A ladder of bounds on the lowest ¹Σ⁺, ³Σ⁺ and ³Π levels of Li₂He₂⁸⁺ (line with spacings R, 2R/3 and R, R = 1 bohr)

Two electrons move in the continuum around fixed nuclei: Li(1), Li(2), He(1) and He(2) lie on a line in that order, with spacings R, 2R/3 and R, where R = 1. In atomic units Ĥ = h₁ + h₂ + 1/r₁₂, with h = −∇²/2 − 3/r_Li(1) − 3/r_Li(2) − 2/r_He(1) − 2/r_He(2). Energies omit the nuclear repulsion, 6/0.6667 + 4/1 + 9/1 + 2·6/1.6667 + 6/2.6667 ≈ 31.45. The point group is C∞v, of whose rotations about the z axis only multiples of 45° are used to sort the states. In each of the sectors ¹Σ⁺ (totally symmetric), ³Σ⁺ and ³Π (transforming like x), the levels are E₀ ≤ E₁ ≤ …, with each multiplet counted once. Enclose E₀.

Bounds are rounded outwards (lower ones and ρ down, upper ones up). Percentage gaps come from the printed numbers.

The simplest bound unites the centres. With the hydrogen-like g_A = −∇²/2 − 10/r_A, h = (3/10)g_Li(1) + (3/10)g_Li(2) + (1/5)g_He(1) + (1/5)g_He(2), so dropping the repulsion and filling each g's shells gives at least −100 for singlets (1s²) and −62.5 for triplets (1s 2s). The states of h below −3.09 are counted by the eigenvalues above 1 of its Birman–Schwinger kernel. Expanding that in 1540 Sturmians, with a bound on the rest, shows that eigenvalue number 18 is at most 0.973, so there are only 17: 7×σ + 4×π + δ. Gaussian orbitals |i⟩ approximate those, and 5×σ + 3×π + δ more allow for correlation. Bounds on their residuals prove h ≥ Σ eᵢ|i⟩⟨i| − 3.09(1 − P), where P projects on all 30. These are the main ones used below, with their radius about the centre of charge, their mean inverse distance from each kind of centre (which shows where they sit) and their e:

orbital | √⟨r²⟩ | ⟨1/r_Li(1)⟩ | ⟨1/r_Li(2)⟩ | ⟨1/r_He(1)⟩ | ⟨1/r_He(2)⟩ | e
1σ | 0.586 | 1.07 | 2.94 | 1.69 | 0.64 | −11.839
2σ | 1.12 | 2.54 | 1.17 | 1.15 | 0.55 | −9.356
3σ | 1.15 | 1.05 | 1.41 | 1.56 | 1.31 | −7.697
1π | 1.07 | 0.81 | 1.21 | 1.03 | 0.59 | −6.190
4σ | 1.5 | 0.70 | 1.01 | 1.38 | 1.76 | −5.706
2π | 1.5 | 0.81 | 0.80 | 0.83 | 0.66 | −4.686
3π | 2.0 | 0.59 | 0.73 | 0.67 | 0.60 | −3.654

¹Σ⁺ has 12·13/2 (σ⊗σ) + 7·8/2 (π⊗π) + 2·3/2 (δ⊗δ) = 109 configurations. ³Σ⁺ has 12·11/2 (σ⊗σ) + 7·6/2 (π⊗π) + 2·1/2 (δ⊗δ) = 88 configurations. ³Π has 12·7 (σ⊗π) + 7·2 (π⊗δ) = 98 configurations. Without repulsion a configuration has its bare energy, the sum of its e. A state with an electron outside P is only known to lie above −11.839 − 3.09 = −14.929, a ceiling on every bound from these orbitals. Bazley's projection restores part of the repulsion: by Cauchy–Schwarz, 1/r₁₂ is at least the operator that is (Q r₁₂ Q)⁻¹ on a set Q of configurations and 0 elsewhere, so that replacement lowers every level.

Alone in Q, a configuration is lifted by 1/⟨r₁₂⟩, which is less than its true ⟨1/r₁₂⟩, while the others stay at their bare energies. The lowest few are:

sector | configuration | bare | ⟨r₁₂⟩ | bare + 1/⟨r₁₂⟩ | ⟨1/r₁₂⟩
¹Σ⁺ | (1σ)² | −11.839 − 11.839 = −23.678 | 0.7258 | −22.30 | 1.87
¹Σ⁺ | 1σ 2σ | −11.839 − 9.356 = −21.195 | 0.9696 | −20.16 | 1.35
¹Σ⁺ | 1σ 3σ | −11.839 − 7.697 = −19.536 | 1.168 | −18.68 | 1.31
¹Σ⁺ | (2σ)² | −9.356 − 9.356 = −18.712 | 1.055 | −17.76 | 1.51
³Σ⁺ | 1σ 2σ | −11.839 − 9.356 = −21.195 | 1.240 | −20.39 | 0.922
³Σ⁺ | 1σ 3σ | −11.839 − 7.697 = −19.536 | 1.260 | −18.74 | 0.925
³Σ⁺ | 1σ 4σ | −11.839 − 5.706 = −17.545 | 1.531 | −16.89 | 0.814
³Σ⁺ | 2σ 3σ | −9.356 − 7.697 = −17.053 | 1.858 | −16.51 | 0.669
³Π | 1σ 1π | −11.839 − 6.190 = −18.029 | 1.181 | −17.18 | 0.993
³Π | 1σ 2π | −11.839 − 4.686 = −16.525 | 1.494 | −15.86 | 0.777
³Π | 2σ 1π | −9.356 − 6.190 = −15.546 | 1.405 | −14.83 | 0.828
³Π | 1σ 3π | −11.839 − 3.654 = −15.493 | 1.914 | −14.97 | 0.652

With Q made of all configurations of the lowest orbitals (35 s in all), each sector's first two levels are bounded as follows:

orbitals | size of Q in ¹Σ⁺ | E₀ ≥ | E₁ ≥ | size of Q in ³Σ⁺ | E₀ ≥ | E₁ ≥ | size of Q in ³Π | E₀ ≥ | E₁ ≥
1 | 1 | −22.301 | −21.195 | 0 | −21.195 | −19.536 | 0 | −18.029 | −16.525
2 | 3 | −22.267 | −20.123 | 1 | −20.389 | −19.536 | 0 | −18.029 | −16.525
3 | 6 | −22.216 | −20.112 | 3 | −20.359 | −18.739 | 0 | −18.029 | −16.525
5 | 7 | −22.204 | −20.112 | 3 | −20.359 | −18.739 | 3 | −17.176 | −16.525
7 | 16 | −22.167 | −20.076 | 10 | −20.341 | −18.705 | 5 | −17.167 | −16.525
12 | 25 | −22.162 | −20.054 | 16 | −20.332 | −18.699 | 14 | −17.156 | −15.851
17 | 39 | −22.152 | −20.049 | 27 | −20.330 | −18.692 | 32 | −17.128 | −15.842
22 | 71 | −22.109 | −20.001 | 55 | −20.314 | −18.671 | 55 | −17.120 | −15.805
30 | 109 | −22.060 | −19.974 | 88 | −20.305 | −18.660 | 98 | −17.086 | −15.798

For a normalized ψ of K symmetrized correlated Gaussians, λ = ⟨Ĥ⟩ is an upper bound and r = (Ĥ − λ)ψ is the residual. If λ < ρ ≤ E₁, then (Ĥ − E₀)(Ĥ − ρ) ≥ 0, which gives Temple's E₀ ≥ λ − ‖r‖²/(ρ − λ). Even with half its kinetic energy, h is certified to stay above −17.9. So with T the electrons' kinetic energy and any s > 0, Ĥ + c ≥ (T + s)/2 for c = 35.8 + s/2. Dividing the product by Ĥ + c discounts the residual's short wavelengths, and gives the weighted bound E₀ ≥ λ − μ(ρ + c)/(ρ − λ) for a certified μ ≥ 2⟨r|(T + s)⁻¹|r⟩. Both norms are rounded up far enough to cover the rounding of λ.

¹Σ⁺ has ρ = −19.974, s = 5 and c = 38.3:

K | λ | ‖r‖² | μ | Temple's bound | weighted bound | seconds
4 | −21.608 | 41.7 | 0.616 | −47.2 | −28.517 | 0.3
8 | −21.821 | 31.2 | 0.252 | −38.8 | −24.322 | 0.5
16 | −21.913 | 20.1 | 0.0887 | −32.3 | −22.752 | 1.2
32 | −21.942 | 10.6 | 0.0203 | −27.33 | −22.132 | 2.3
64 | −21.9502 | 5.44 | 0.00317 | −24.71 | −21.9796 | 5.9
128 | −21.95129 | 2.33 | 0.000369 | −23.13 | −21.95471 | 16
256 | −21.951414 | 0.776 | 3.25×10⁻⁵ | −22.344 | −21.951716 | 58

In the last row ρ − λ = 1.977414, so the weighted bound subtracts 3.25×10⁻⁵·18.326/1.977414 ≤ 0.000302.

³Σ⁺ has ρ = −18.66, s = 5 and c = 38.3:

K | λ | ‖r‖² | μ | Temple's bound | weighted bound | seconds
4 | −19.861 | 47.9 | 0.689 | −59.8 | −31.129 | 0.2
8 | −20.136 | 33.1 | 0.268 | −42.6 | −23.703 | 0.5
16 | −20.247 | 21.6 | 0.0865 | −33.9 | −21.318 | 1.1
32 | −20.280 | 13.6 | 0.0220 | −28.68 | −20.547 | 2.3
64 | −20.2887 | 5.81 | 0.00339 | −23.86 | −20.3296 | 5.5
128 | −20.28997 | 2.22 | 0.000391 | −21.66 | −20.29469 | 16
256 | −20.290104 | 0.884 | 3.63×10⁻⁵ | −20.833 | −20.290542 | 54

In the last row ρ − λ = 1.630104, so the weighted bound subtracts 3.63×10⁻⁵·19.64/1.630104 ≤ 0.000438.

³Π has ρ = −15.798, s = 10 and c = 40.8 (its Gaussians also reach ³Φ, which Bazley's bound puts above −14.929):

K | λ | ‖r‖² | μ | Temple's bound | weighted bound | seconds
4 | −16.823 | 19.0 | 0.280 | −35.4 | −23.653 | 0.3
8 | −16.983 | 17.0 | 0.126 | −31.4 | −19.642 | 0.8
16 | −17.041 | 10.9 | 0.0458 | −25.82 | −17.963 | 1.7
32 | −17.062 | 6.43 | 0.0110 | −22.15 | −17.280 | 3.9
64 | −17.0667 | 3.10 | 0.00218 | −19.52 | −17.1097 | 9.5
128 | −17.06755 | 1.49 | 0.000438 | −18.25 | −17.07618 | 29
256 | −17.06770 | 0.628 | 9.75×10⁻⁵ | −17.563 | −17.06962 | 98

In the last row ρ − λ = 1.26970, so the weighted bound subtracts 9.75×10⁻⁵·25.002/1.26970 ≤ 0.00192.

Here are the lower bounds together. In brackets is each one's gap to the best upper bound, relative to the ionization energy (the ion's ground energy, from a separate trial function, less this level's upper bound: −11.836 + 21.951 = 10.115 for ¹Σ⁺, −11.836 + 20.290 = 8.454 for ³Σ⁺, −11.836 + 17.067 = 5.231 for ³Π).

method | ¹Σ⁺ | ³Σ⁺ | ³Π
united centres | −100 (772%) | −62.5 (499%) | −62.5 (869%)
bare | −23.678 (17%) | −21.195 (11%) | −18.029 (18%)
Bazley, one configuration | −22.301 (3.5%) | −20.389 (1.2%) | −17.183 (2.2%)
Bazley, 30 orbitals | −22.060 (1.1%) | −20.305 (0.18%) | −17.086 (0.35%)
Temple | −22.344 (3.9%) | −20.833 (6.4%) | −17.563 (9.5%)
weighted | −21.951716 (0.0030%) | −20.290542 (0.0052%) | −17.06962 (0.037%)
E₀ ∈ | [−21.951716, −21.951414] | [−20.290542, −20.290104] | [−17.06962, −17.06770]

³Σ⁺ − ¹Σ⁺ is in [1.660872, 1.661612], and the first row whose bound on ³Σ⁺ proves that order is "bare". ³Π − ¹Σ⁺ is in [4.881794, 4.884016], and the first row whose bound on ³Π proves that order is "bare". Adding 31.45 for the centres puts ¹Σ⁺ above 9.498, at least 18.498 above separated ground-state Li²⁺ + Li²⁺ + He²⁺ + He²⁺ (−9/2 − 9/2 = −9). Adding 31.45 for the centres puts ³Σ⁺ above 11.159, at least 20.159 above separated ground-state Li²⁺ + Li²⁺ + He²⁺ + He²⁺. The lowest triplet is ³Σ⁺, as the same methods give ³Π ≥ −17.06962, ³Δ ≥ −15.050 and at least −14.929 in every other sector. The last trial functions have these means, which are not bounds (Σ runs over the electrons, and equivalent centres are averaged):

state | kinetic energy | r₁₂ | 1/r₁₂ | Σ1/r_Li(1) | Σ1/r_Li(2) | Σ1/r_He(1) | Σ1/r_He(2)
¹Σ⁺ | 8.531 | 0.847 | 1.575 | 2.341 | 5.318 | 3.268 | 1.272
³Σ⁺ | 9.742 | 1.29 | 0.878 | 3.639 | 3.974 | 2.839 | 1.197
³Π | 7.365 | 1.27 | 0.922 | 1.883 | 3.988 | 2.648 | 1.223